The second electron miniband of an InAs/InP superlattice with two layers in 10 nm

At zero in-plane momentum, an electron's envelope u(z) has H = −(d/dz) p (d/dz) + V, with p = (38.1/m) meV nm² for a relative mass m. These model layers repeat without end:

layer | material | d (nm) | V (meV) | m
1 | InP | 3 | 600 | 0.08
2 | InAs | 7 | 0 | 0.023

Enclose miniband 2 for all Bloch vectors, in meV.

All bounds are rounded outwards (lower ones down, upper ones up). Widths, gaps and percentages come from the printed bounds.

A free (Neumann) cut lets u jump, so it can only lower the levels. A hard (Dirichlet) one forces u = 0, and can only raise them. Neither leaves any dependence on the Bloch vector. Cutting all two interfaces leaves boxes with levels V + p(jπ/d)², from j = 0 if free and j = 1 if hard. Here p ≈ 476.3, 1656.5 and pπ²/d² ≈ 522.3, 333.7. Rounded outwards, the free levels start 0, 333, 600 and the hard ones 334, 1123, 1335.

Each level is certified by a count. A layer's solution with end values u and w gives ⟨H − E⟩ = a(u² + w²) − 2buw, where q = √(|E − V|/p), a = pq cot qd and b = pq/sin qd (hyperbolic if E < V). Adding these forms gives an exact Schur complement, a cyclic matrix in which neighbouring interfaces couple by −b (the last by +b if u is antiperiodic). So the levels below E number Σ ⌊qd/π⌋, over layers with E > V, plus that matrix's negative pivots (Wittrick–Williams).

By Floquet theory the bottom of miniband 2 is the second antiperiodic level. At E = 437, with p and q unrounded in the later columns:

layer | E − V | q | qd | a | b
1 | −163 | 0.5850 | 1.755 | 295.790 | 99.311
2 | 437 | 0.5136 | 3.595 | 1744.607 | −1941.019

From the interface before layer 1, the diagonal is 2040.397, 2040.397 and the corner entry −2040.330. These rounded entries have pivots 2040, 0.13, of the same signs as the exact ones, so the count is 1 + 0 = 1 and the bottom is above 437.

The top of miniband 2 is the second periodic level. At E = 511.3:

layer | E − V | q | qd | a | b
1 | −88.7 | 0.4316 | 1.295 | 238.893 | 121.765
2 | 511.3 | 0.5556 | 3.889 | 993.050 | −1353.931

From the interface before layer 1, the diagonal is 1231.943, 1231.943 and the corner entry 1232.166. These rounded entries have pivots 1232, −0.45, of the same signs as the exact ones, so the count is 1 + 1 = 2 and the top is below 511.3.

Bisecting on the same count gives the levels for each choice of cut:

cut at | bottom ≥ | top ≤ | excess over the last row's width | time
every interface | 333 | 1123 | 965% | –
middle of layer 1 only | 437.02 | 511.23 | none to these digits | 36 ms on average
middle of layer 2 only | 108 | 512 | 444% | –
no cut | 437.02 | 511.23 | – | 21 ms

With no cut, the bottom is also at most 437.03 and the top at least 511.22, so the width lies in [74.19, 74.21]. Miniband 1 ends in [108.83, 108.84], so the gap below lies in [328.18, 328.20]. Miniband 3 starts in [879.14, 879.15], so the gap above lies in [367.91, 367.93].